The saturation field of a spin-(3/2, ½, ½) Heisenberg strip with three sites, two triangles and one square per cell

Each cell n ∈ ℤ has spins aₙ, bₙ and cₙ of lengths 3/2, ½ and ½ (ħ = 1), and

H = H₀ − h Sᶻ_total, with H₀ = Σₙ [aₙ·bₙ + aₙ·cₙ + bₙ·aₙ₊₁ + cₙ·aₙ₊₁ + bₙ·bₙ₊₁ + cₙ·cₙ₊₁].

Bracket h_sat, the least h at which the polarized state is a ground state.

Upper bounds are rounded up, after adding a tiny safety margin.

The polarized state has ⟨H₀⟩ = 4 × 3/4 + 2 × 1/4 = 3.5 per cell. A magnon (one spin lowered by a step) of momentum k costs an eigenvalue of h + T, where the Hermitian matrix T has

T_aa = −2, T_bb = −4 + cos k, T_cc = −4 + cos k, T_ab = 0.5√3 (1 + e^(−ik)), T_ac = 0.5√3 (1 + e^(−ik)), T_bc = 0.

With u = cos k, det(h + T) = (h − 5)(h + u − 4)(h + u − 1). The largest root in h is the same at every k (a flat band). Below it a magnon lowers the energy, so h_sat ≥ h₁ = 5.

For each spin let ν = s − Sᶻ and β = S⁺/√(2s). Then, summing the quadratic form over sites, H = const + β†(h + T)β + V, with

V = Σₙ [ν(aₙ)ν(bₙ) + ν(aₙ)ν(cₙ) + ν(bₙ)ν(aₙ₊₁) + ν(cₙ)ν(aₙ₊₁) + ν(bₙ)ν(bₙ₊₁) + ν(cₙ)ν(cₙ₊₁) + (h − 2) ν(aₙ)(ν(aₙ) − 1)/3].

Every part is nonnegative at h₁, so h_sat = h₁ exactly.

For comparison, H is the sum of the translates of

K = a₂·b₂ + a₂·c₂ + b₁·a₂ + c₁·a₂ + b₁·b₂ + c₁·c₂ − h[aᶻ₂ + (1/2) (bᶻ₁ + bᶻ₂ + cᶻ₁ + cᶻ₂)],

whose polarized state lies below all its states with 1, 2, 3 and 4 magnons beyond h ≈ 5.00000, 5.00000, 3.950 and 3.374 respectively (no larger number needs more than the highest of these), so h_sat ≤ 5.00001.

With coupling g on cₙ·cₙ₊₁, the cluster a₁…a₃ confirms each h₁ as h_sat to 0.00001:

g | h₁ | reached at
−1 | 5 | k = 0
0.25 | 5 | k = 0
0.5 | 5 | k = 0
1.5 | 6 | k = π
2 | 7 | k = π
3 | 9 | k = π